Rydberg blockade on a king's graph with vacancies (15 atoms), at detuning Δ = 1

15 atoms sit on a square grid of spacing 1 (dots are empty):
  1  2  3  4  5
  6  7  8  9  .
 10 11  . 12 13
  .  . 14  . 15
A radius of 1.6 blockades 32 pairs. No such pair may be doubly excited. In units of half the Rabi frequency, H = −Σ σˣᵢ − Δk on the allowed configurations, where k counts excited atoms and Δ = 1. Bound the lowest energy E₀.

Bounds, including those on Hψ/ψ, ⟨k⟩ and the cliques' levels, are rounded outwards (lower ones down, upper ones up). Widths come from the printed bounds.

Keeping the blockade only inside the cliques {1,2,6,7}, {3,4,8,9}, {5}, {10}, {11,14}, {12,13,15} enlarges the space, which can only lower the energy. Each clique is then a superatom whose drive grows as √size, with lowest level −(1 + √(1 + 4×4))/2 > −2.562, −(1 + √(1 + 4×3))/2 > −2.303, −(1 + √(1 + 4×2))/2 = −2 and −(1 + √(1 + 4×1))/2 > −1.619, so E₀ ≥ −2×2.562 − 2.303 − 2 − 2×1.619 = −12.665.

Off-diagonal elements are ≤ 0, so E₀ ≥ min Hψ/ψ for any ψ > 0 (Barta). The N(k) configurations with k excitations leave at most F(k) atoms free to be excited. Take ψ = 0.86ᵏ. Then Hψ/ψ (last column) is lowest for an excited set that leaves the most free:
k | N | such a set | its free atoms | F | −k/0.86 − k − 0.86F ≥
0 | 1 | {} | {1…15} | 15 | −12.9
1 | 15 | {5} | {1,2,3,6,7,8,10…15} | 12 | −12.49
2 | 73 | {14,15} | {1…10} | 10 | −12.93
3 | 143 | {1,10,14} | {3,4,5,8,9,13,15} | 7 | −12.51
4 | 116 | {1,10,14,15} | {3,4,5,8,9} | 5 | −12.96
5 | 36 | {1,3,5,10,14} | {13,15} | 2 | −12.54
6 | 4 | {1,3,5,10,13,14} | {} | 0 | −12.98
So this ψ gives E₀ ≥ −12.98. From above, ψ = 1ᵏ weights the rows by N×1ᵏ ≈ 1, 15, 73, 143, 116, 36, 4. The unrounded weights give ⟨k⟩ ≥ 3.242, so E₀ ≤ −(1 + 2/1)⟨k⟩ ≤ −9.72.

Now let ψ be any function of k. Barta gives E₀ ≥ −12.74 if every ratio r(k) = ψ(k+1)/ψ(k) has F(k)r(k) ≤ 12.74 − k − k/r(k−1). Rounding each down:
  r(0) = 12.74/15 → 0.849
  r(1) = (12.74 − 1 − 1/0.849)/12 → 0.88
  r(2) = (12.74 − 2 − 2/0.88)/10 → 0.846
  r(3) = (12.74 − 3 − 3/0.846)/7 → 0.884
  r(4) = (12.74 − 4 − 4/0.884)/5 → 0.843
  r(5) = (12.74 − 5 − 5/0.843)/2 → 0.904
and finally 12.74 − 6 − 6/0.904 ≈ 0.10 ≥ 0. This is a tridiagonal eigenproblem with squared off-diagonals (k+1)F(k) = 15, 24, 30, 28, 25, 12. Rayleigh's upper bound replaces F(k) by its mean (k+1)N(k+1)/N(k), giving 15, 2²×73/15 ≈ 19.5, 3²×143/73 ≈ 17.6, 4²×116/143 ≈ 13.0, 5²×36/116 ≈ 7.76, 6²×4/36 ≈ 4.00.

Or each excited atom brings its own factor:
atoms | neighbours | factor | true occupation ≈
5 | 5: {4,9} | 1.22 | 0.64
14 | 14: {11,12} | 1.27 | 0.67
15 | 15: {12,13} | 0.9 | 0.34
1 | 1: {2,6,7} | 1.16 | 0.62
10 | 10: {6,7,11} | 1.19 | 0.64
13 | 13: {9,12,15} | 0.9 | 0.30
4 | 4: {3,5,8,9} | 0.46 | 0.03
2 | 2: {1,3,6,7,8} | 0.59 | 0.03
3 | 3: {2,4,7,8,9} | 0.86 | 0.31
6 | 6: {1,2,7,10,11} | 0.37 | 0.02
11 | 11: {6,7,8,10,14} | 0.53 | 0.01
12 | 12: {8,9,13,14,15} | 0.53 | 0.01
9 | 9: {3,4,5,8,12,13} | 0.46 | 0.01
7 | 7: {1,2,3,6,8,10,11} | 0.28 | 0.004
8 | 8: {2,3,4,7,9,11,12} | 0.86 | 0.26
Of the 388 configurations, none is worse than the first of these three:
  {7,9,14,15} excited, none free: −4 − 1/0.28 − 1/0.46 − 1/1.27 − 1/0.9 ≥ −11.644
  {4,7,14,15} excited, none free: −4 − 1/0.46 − 1/0.28 − 1/1.27 − 1/0.9 ≥ −11.644
  {4,7,13,14} excited, none free: −4 − 1/0.46 − 1/0.28 − 1/0.9 − 1/1.27 ≥ −11.644
So E₀ ≥ −11.644, against −12.98 with one factor.

Barta's and Rayleigh's bounds, each optimized separately, with parameters counted after symmetry and widths relative to the 4.694 that driving provably gains below −6:
  ψ(k), from the two tridiagonal eigenvalues (6 parameters): [−12.7311, −9.8348], 62%
  a factor per excited atom (15 parameters, 0.1 s): [−11.5902, −10.6761], 19%
  × a function of k (20 parameters): [−11.2886, −10.6808], 13%
  × a factor per free atom (31 parameters, 0.2 s): [−10.7942, −10.6927], 2.2%
  × pair factors at distance 2 in the blockade graph (63 parameters, 0.9 s): [−10.7500, −10.6931], 1.2%
  eigenvector (all 388 configurations): [−10.6941, −10.6940]

Eigenvectors also give E₀ ≥ −9.7668 at Δ = 0.75 and −11.7113 at 1.25. By concavity in Δ, the ground state's ⟨k⟩ lies between 4(10.694 − 9.7668) = 3.7088 and 4(11.7113 − 10.694) = 4.0692.